A random-field ferromagnet on the kagome lattice, repeating every 27 sites

The infinite kagome lattice consists of the integer points (x, y) with x and y not both even, with metric R² = x² + xy + y². Spins σ = ±1 have H = −Σ J σσ′ − Σ η σ, with bonds on the pairs at R² = 1. The couplings have periods (6,0) and (0,6). A cell's sites are a (1,0), b (3,0), c (5,0), d (0,1), e (1,1), f (2,1), g (3,1), h (4,1), i (5,1), j (1,2), k (3,2), l (5,2), m (0,3), n (1,3), o (2,3), p (3,3), q (4,3), r (5,3), s (1,4), t (3,4), u (5,4), v (0,5), w (1,5), x (2,5), y (3,5), z (4,5), A (5,5). Two letters name a bond, which may cross into the next cell. Unless listed, J = 1 and η = 0.

Sample 1: η = 1 on d, e; η = −2 on a, g, k, o, s; η = 2 on c, q; η = −3 on i, p, u, v, w; η = 3 on f, r, t; η = −4 on h; η = 4 on n, x.
Sample 2: η = −1 on l, w; η = 1 on i, o, A; η = −2 on s; η = 2 on q; η = −3 on e, k; η = 3 on c, j, t; η = −4 on b, g, m, x; η = 4 on r, v, y.
Sample 3: η = −1 on b, n, s; η = −2 on j, q, y; η = 2 on d, h, o; η = −3 on l, p, r, v; η = 3 on i, t, u, A; η = −4 on k; η = 4 on m, w, x.
Sample 4: η = −1 on k; η = 1 on j; η = −2 on a, l, n, y; η = 2 on f, q; η = −3 on c, h; η = 3 on d, g, p; η = −4 on t, w, x.

Bound each sample's ground-state energy per cell, E₀, over all configurations of the infinite lattice.

Per cell, E = −S + 2W, where S is the sum of the strengths |J| and |η|, and W is that sum over the broken (positive) terms. A path of bonds between opposite fields, written [a…b], must break a bond or an end's field. If such paths are weighted so that those through each term add to at most its strength, their total weight is at most W. Those tried here repeat no letter and have at most 6 terms.

Sample 1 has S = 106. Its shortest candidates have 3 terms ([ad], [ae], [ax], [ch], [ci], [cv], [di], [fg], [no], [ns], [pq], [pt], [ru], [wx]), and the best weights give W ≥ 12. Breaking ae, ax, fg, no, ns, pq, pt, ru, wx, c, d in every cell (a single letter is a field) would pay for these, but gives [ade] no break. Allowing up to 4, 5, 6 terms (59, 185, 527 candidates) gives 16, 17, 18.
The certificate puts weight 1 on [ad], [ae], [ch], [cv], [fg], [ns], [no], [pt], [pq], [ru], [wx], [ilq], [rmu], [wax], [fbzu], [fedi], [gbyx], [tyzAv]. So E₀ ≥ −106 + 2·18 = −70.
Setting σ = +1 only on d, e, f, j, l, m, n, q, r, t, x breaks ad, ae, ax, bf, di, fg, il, mu, no, ns, pq, pt, ru, ty, wx, xy, c, so W = 18 and E₀ = −70. The shortest paths proved 67% of W.

Sample 2 has S = 106. Its shortest candidates have 3 terms ([by], [ej], [il], [jm], [ko], [lq], [lr], [mr], [os], [sv], [tx], [vw], [xy]), and the best weights give W ≥ 10. Breaking by, ej, jm, mr, sv, tx, vw, xy, l, o in every cell would pay for these, but gives [bfj] no break. Allowing up to 4, 5 terms (54, 172 candidates) gives 16, 19.
The certificate puts weight 1 on [by], [ej], [jm], [lr], [mr], [os], [sv], [tx], [vw], [xy], [bfj], [bzy], [chk], [kpt], [mur], [cihg], [edlq], [idax], [kopq]. So E₀ ≥ −106 + 2·19 = −68.
Setting σ = +1 only on c, q, r, t, u, v, y, z, A breaks by, bz, ch, ci, lq, lr, mr, mu, pq, pt, sv, tx, vw, xy, i, j, o, so W = 19 and E₀ = −68. The shortest paths proved 53% of W.

Sample 3 has S = 109. Its shortest candidates have 3 terms ([dl], [hk], [il], [jm], [ko], [mn], [mr], [no], [op], [os], [pt], [qt], [ru], [sw], [ty], [vA], [vw], [xy]), and the best weights give W ≥ 16. Breaking dl, hk, il, jm, ko, mr, op, pt, qt, ru, ty, vw, vA, xy, n, s in every cell would pay for these, but gives [bgh] no break. Allowing up to 4 terms (75 candidates) gives 20.
The certificate puts weight 1 on [dl], [hk], [il], [jm], [ko], [mn], [mr], [op], [pt], [qt], [ru], [sw], [ty], [vw], [vA], [xy], [bzu], [dej], [hgk], [vcA]. So E₀ ≥ −109 + 2·20 = −69.
Setting σ = −1 only on k, l, p, q, r breaks dl, gk, hk, il, ko, mr, op, pt, qt, ru, b, j, n, s, v, y, so W = 20 and E₀ = −69. The shortest paths proved 80% of W.

Sample 4 has S = 95. Its shortest candidates have 3 terms ([ad], [dl], [gh], [gk], [jn], [kp], [lq], [pt], [qt]), and the best weights give W ≥ 8. Breaking ad, dl, gh, jn, lq, pt, qt, k in every cell would pay for these, but gives [aed] no break. Allowing up to 4, 5 terms (38, 117 candidates) gives 13, 14.
The certificate puts weight 1 on [ad], [dl], [gh], [jn], [kp], [lq], [pt], [qt], [aef], [cid], [fby], [gkh], [nop], [gbzy]. So E₀ ≥ −95 + 2·14 = −67.
Setting σ = −1 on the whole cell breaks d, f, g, j, p, q, so W = 14 and E₀ = −67. The shortest paths proved 57% of W.

All this took 0.2 s, with the cell's paths already listed.